Binary alloy on the honeycomb lattice, with V₁, V₂, V₃ and W

The infinite honeycomb lattice consists of the integer points (x, y) with x − y not divisible by 3, with metric R² = x² + xy + y². Each site has an occupation n = 0 or 1, and H = Σ V nᵢnⱼ + Σ W nᵢnⱼnₖ, counting each pair once, with couplings labelled by symmetry class. A solute atom has n = 1, and a host atom n = 0. W acts on every image of the right triangle (−1,0), (1,0), (0,1) (6 per site).

class | R² | example | pairs per site
1 | 1 | (1,0) to (0,1) | 3/2
2 | 3 | (2,0) to (0,1) | 3
3 | 4 | (−1,0) to (1,0) | 3/2

Bound the least energy per site E₀ at each concentration θ from 0 to 1, for (V₁, V₂, V₃, W) = (3, 1, 3, −1), (4, 2, 1, −1), (6, 2, 1, −1), (4, 1, 1, −1) and (3, 1, 1, −1).

With spatial averages θ = ⟨n⟩, P = ⟨nᵢnⱼ⟩ and T = ⟨nᵢnⱼnₖ⟩, the energy per site is E = (3/2)V₁P₁ + 3V₂P₂ + (3/2)V₃P₃ + 6WT. An inequality that holds in every state of a small cluster can be averaged over all the cluster's symmetry images. That makes it a linear constraint on these moments in any configuration, periodic or not. Below, a, b, c, … are the values on a cluster's sites, in order, and brackets give the classes of their pairs. Coexisting domains of two structures attain the chord between their points (θ, E). Kanamori's method proves a chord to be E₀ by writing E minus the chord as a sum of nonnegative terms.

For (3, 1, 3, −1), E = (9/2)P₁ + 3P₂ + (9/2)P₃ − 6T. A search of periodic cells suggests these structures, with moments (θ, P₁, P₂, P₃, T):
I: the pure host; (0, 0, 0, 0, 0); E = 0
II: solute atoms only at (1,0), with periods (3,0), (0,3) (6-site √3×√3 cell); (1/6, 0, 0, 0, 0); E = 0
III: solute atoms only at (2,0), (0,1), with periods (3,0), (0,3) (6-site √3×√3 cell); (1/3, 0, 1/6, 0, 0); E = 1/2
IV: solute atoms only where x − y ≡ 2 mod 3 (2-site cell); (1/2, 0, 1/2, 0, 0); E = 3/2
V: the pure solute; (1, 1, 1, 1, 1); E = 6

On the right triangle a (−1,0), b (1,0), c (0,1) [ab in class 3; abc in T], L₁ = ⟨ab(1−c)⟩ = P₃ − T ≥ 0.
On the right triangle a (−1,0), b (1,0), c (0,1) [bc in class 1; abc in T], L₂ = ⟨bc(1−a)⟩ = P₁ − T ≥ 0.
Chord I–II is exact, as E = (9/2)L₁ + (3/2)L₂ + 3P₁ + 3P₂ ≥ 0.
On the regular hexagon a (1,0), b (2,0), c (0,1), d (2,1), e (0,2), f (1,2), add these lines, whose means follow the arrows:
  −4(a + b + c + d + e + f) → −24θ
  4(ab + ac + bd + ce + df + ef) → 24P₁
  4(ad + ae + bc + bf + cf + de) → 24P₂
  4(af + be + cd) → 12P₃
  −3(abe + abf + acd + acf + adf + aef + bcd + bce + bde + bef + cde + cdf) → −36T
Over 2⁶ states the least sum is −4, so L₃ = 1 − 6θ + 6P₁ + 6P₂ + 3P₃ − 9T ≥ 0.
Chord II–III is exact, as E − (3θ − 1/2) = (3/2)L₁ + (1/2)L₃ + (3/2)P₁ + (3/2)P₃ ≥ 0.
On a (1,0), b (2,0), c (0,1), d (0,2) [ab, ac, cd in class 1; ad, bc in 2; bd in 3; abd, bcd in T], L₄ = ⟨abc + acd(1−b) + (1−a)(1−b)(1−c)(1−d)⟩ = 1 − 4θ + 3P₁ + 2P₂ + P₃ − 2T ≥ 0.
Chord III–IV is exact, as E − (6θ − 3/2) = 3L₁ + (3/2)L₄ ≥ 0.
On (−1,0), (1,0), (0,1) [bc in 1; ac in 2; ab in 3; abc in T], L₅ = ⟨(1−a)(1−b)(1−c)⟩ = 1 − 3θ + P₁ + P₂ + P₃ − T ≥ 0.
Chord IV–V is exact, as E − (9θ − 3) = (3/2)L₁ + (3/2)L₂ + 3L₅ ≥ 0.

The formation energies E − 6θ are −1 (II), −3/2 (III) and −3/2 (IV). A linear program at fixed θ also bounds E₀, starting from the range that the one-site moment leaves each term alone (Fréchet's inequalities). The table gives its bound at the θ of II, III and IV as larger clusters are admitted, and the worst gap there, relative to the 3/4 by which IV beats a random arrangement with the same θ, which has E = 9/4.

θ | 1/6 | 1/3 | 1/2 | gap
each term alone (Fréchet) | −1 | −2 | −3 | 600%
plus L on ≤ 3 sites | 0 | 0 | 3/2 | 67%
plus L on ≤ 4 sites | 0 | 1/2 | 3/2 | 0
plus L on ≤ 6 sites | 0 | 1/2 | 3/2 | 0

For (4, 2, 1, −1), E = 6P₁ + 6P₂ + (3/2)P₃ − 6T. The candidates are:
I: θ = 0, E = 0
II: θ = 1/6, E = 0
VI: solute atoms only where 4x − y ≡ 1, 11 mod 12 (8-site cell); (1/4, 0, 0, 1/6, 0); E = 1/4
VII: solute atoms only where x + y ≡ 0 mod 2 (4-site cell); (1/2, 1/6, 1/6, 1/2, 1/6); E = 7/4
VIII: host atoms only at (0,1), (2,1), with periods (2,2), (−2,4) (8-site 2×2 cell); (3/4, 1/2, 1/2, 3/4, 1/2); E = 33/8
V: θ = 1, E = 15/2

Chord I–II is exact, as E = (3/2)L₁ + (9/2)L₂ + (3/2)P₁ + 6P₂ ≥ 0.
Chord II–VI is exact, as E − (3θ − 1/2) = (3/2)L₂ + (1/2)L₃ + (3/2)P₁ + 3P₂ ≥ 0.
On (−1,0), (1,0), (0,1) [ac in class 2; abc in T], L₆ = ⟨ac(1−b)⟩ = P₂ − T ≥ 0.
On the centred triangle a (1,−1), b (1,0), c (2,0), d (0,1) [ab, bc, bd in 1; ac, ad, cd in 2], the integer N = a+b+c+d has ⟨N⟩ = 4θ and ⟨N²⟩ = 4θ + 6P₁ + 6P₂, so (N−1)(N−2) ≥ 0 gives L₇ = 1 − 4θ + 3P₁ + 3P₂ ≥ 0.
Chord VI–VII is exact, as E − (6θ − 5/4) = (3/4)L₂ + (1/2)L₃ + (3/4)L₆ + (3/4)L₇ ≥ 0.
On (−1,0), (1,0) [in class 3], L₈ = ⟨b(1−a)⟩ = θ − P₃ ≥ 0.
On a (1,−1), b (1,0), c (2,0), d (−1,1), e (0,1), f (0,2), add:
  −3(a + c + d + f) − 4(b + e) → −20θ
  2(ab + bc + be + de + ef) → 10P₁
  2(ae + bd + bf + ce) + ac + df → 10P₂
  2(ad + cf) → 4P₃
  −2(abd + ade + bcf + cef) → −8T
Over 2⁶ states the least sum is −6, so L₉ = 3 − 10θ + 5P₁ + 5P₂ + 2P₃ − 4T ≥ 0.
Chord VII–VIII is exact, as E − ((19/2)θ − 3) = L₂ + L₆ + (1/2)L₈ + L₉ ≥ 0.
Chord VIII–V is exact, as E − ((27/2)θ − 6) = 6L₅ + (9/2)L₈ ≥ 0.
The formation energies E − (15/2)θ are −5/4 (II), −13/8 (VI), −2 (VII) and −3/2 (VIII).

For (6, 2, 1, −1), E = 9P₁ + 6P₂ + (3/2)P₃ − 6T. The candidates are:
I: θ = 0, E = 0
II: θ = 1/6, E = 0
VI: θ = 1/4, E = 1/4
IX: solute atoms only where x − y ≡ 1, 5 mod 9 (6-site cell); (1/3, 0, 1/9, 1/9, 0); E = 5/6
VII: θ = 1/2, E = 9/4
VIII: θ = 3/4, E = 45/8
V: θ = 1, E = 21/2

Chord I–II is exact, as E = (3/2)L₁ + (9/2)L₂ + (9/2)P₁ + 6P₂ ≥ 0.
Chord II–VI is exact, as E − (3θ − 1/2) = (3/2)L₂ + (1/2)L₃ + (9/2)P₁ + 3P₂ ≥ 0.
Chord VI–IX is exact, as E − (7θ − 3/2) = (3/2)L₂ + (1/2)L₃ + L₇ + (3/2)P₁ ≥ 0.
Chord IX–VII is exact, as E − ((17/2)θ − 2) = (9/4)L₂ + (1/4)L₃ + (3/4)L₄ + L₇ ≥ 0.
On a (1,0), b (2,0), c (−1,1), d (0,1), e (0,2), add:
  −b − 2(a + c + d + e) → −9θ
  ab + ad + cd + de → 4P₁
  ac + ae + bd + ce → 4P₂
  be → P₃
  −(abe + bde) → −2T
Over 2⁵ states the least sum is −3, so L₁₀ = 3 − 9θ + 4P₁ + 4P₂ + P₃ − 2T ≥ 0.
Chord VII–VIII is exact, as E − ((27/2)θ − 9/2) = 3L₂ + (3/2)L₁₀ ≥ 0.
On (1,0), (0,1) [in class 1], L₁₁ = ⟨(1−a)(1−b)⟩ = 1 − 2θ + P₁ ≥ 0.
Chord VIII–V is exact, as E − ((39/2)θ − 9) = (3/2)L₅ + (9/2)L₆ + (15/2)L₁₁ ≥ 0.
The formation energies E − (21/2)θ are −7/4 (II), −19/8 (VI), −8/3 (IX), −3 (VII) and −9/4 (VIII).

For (4, 1, 1, −1), E = 6P₁ + 3P₂ + (3/2)P₃ − 6T. The candidates are:
I: θ = 0, E = 0
II: θ = 1/6, E = 0
IX: θ = 1/3, E = 1/2
VII: θ = 1/2, E = 5/4
VIII: θ = 3/4, E = 21/8
V: θ = 1, E = 9/2

Chord I–II is exact, as E = (3/2)L₁ + (9/2)L₂ + (3/2)P₁ + 3P₂ ≥ 0.
Chord II–IX is exact, as E − (3θ − 1/2) = (3/2)L₂ + (1/2)L₃ + (3/2)P₁ ≥ 0.
Chord IX–VII is exact, as E − ((9/2)θ − 1) = (9/4)L₂ + (1/4)L₃ + (3/4)L₄ ≥ 0.
On a (1,−1), b (−1,0), c (1,0), d (2,0), e (−1,1), f (0,1), g (−2,2), k (0,2), add:
  −(a + b) − 2(d + g) − 4(c + e + f + k) → −22θ
  2(cd + cf + ef + eg + fk) + ac + be → 12P₁
  2(ce + ck + df + ek + fg) + af + bf → 12P₂
  2(dk + gk) + ae + bc → 6P₃
  −(ace + aef + bce + bcf) − 2(cdk + dfk + egk + fgk) → −12T
Over 2⁸ states the least sum is −6, so L₁₂ = 3 − 11θ + 6P₁ + 6P₂ + 3P₃ − 6T ≥ 0.
Chord VII–VIII is exact, as E − ((11/2)θ − 3/2) = 3L₂ + (1/2)L₁₂ ≥ 0.
Chord VIII–V is exact, as E − ((15/2)θ − 3) = 3L₂ + (3/2)L₅ + (3/2)L₆ + (3/2)L₁₁ ≥ 0.
The formation energies E − (9/2)θ are −3/4 (II), −1 (IX), −1 (VII) and −3/4 (VIII). At θ = 3/4 the linear program's bound, with Fréchet's inequalities always kept, drops from 21/8 to 53/24 without L₂. No other single L matters there.

For (3, 1, 1, −1), E = (9/2)P₁ + 3P₂ + (3/2)P₃ − 6T. The candidates are:
I: θ = 0, E = 0
II: θ = 1/6, E = 0
VII: θ = 1/2, E = 1
VIII: θ = 3/4, E = 15/8
V: θ = 1, E = 3

Chord I–II is exact, as E = (3/2)L₁ + (9/2)L₂ + 3P₂ ≥ 0.
Chord II–VII is exact, as E − (3θ − 1/2) = (3/2)L₂ + (1/2)L₃ ≥ 0.
On a (2,−2), b (0,−1), c (1,−1), d (3,−1), e (1,0), f (2,0), g (−1,1), k (0,1), l (2,1), m (0,2), add:
  −2(a + b + d + g + l + m) − 4(c + e + f + k) → −28θ
  2(ac + bc + ce + df + ef + ek + fl + gk + km) → 18P₁
  2(ad + ae + be + bg + cf + ck + de + eg + el + em + fk + lm) → 24P₂
  2(af + bk + cd + cg + fm + kl) → 12P₃
  −(acd + adf + bcg + bgk + flm + klm) − 2(acf + aef + bck + bek + cde + cdf + ceg + cgk + efm + ekl + fkl + fkm) → −30T
Over 2¹⁰ states the least sum is −6, so L₁₃ = 3 − 14θ + 9P₁ + 12P₂ + 6P₃ − 15T ≥ 0.
Chord VII–VIII is exact, as E − ((7/2)θ − 3/4) = (9/4)L₂ + (1/4)L₁₃ ≥ 0.
Chord VIII–V is exact, as E − ((9/2)θ − 3/2) = 3L₂ + (3/2)L₅ + (3/2)L₆ ≥ 0.
The formation energies E − 3θ are −1/2 (II), −1/2 (VII) and −3/8 (VIII). At θ = 3/4 the linear program's bound drops from 15/8 to 35/24 without L₂. No other single L matters there.

The searches whose results were kept took 1 s.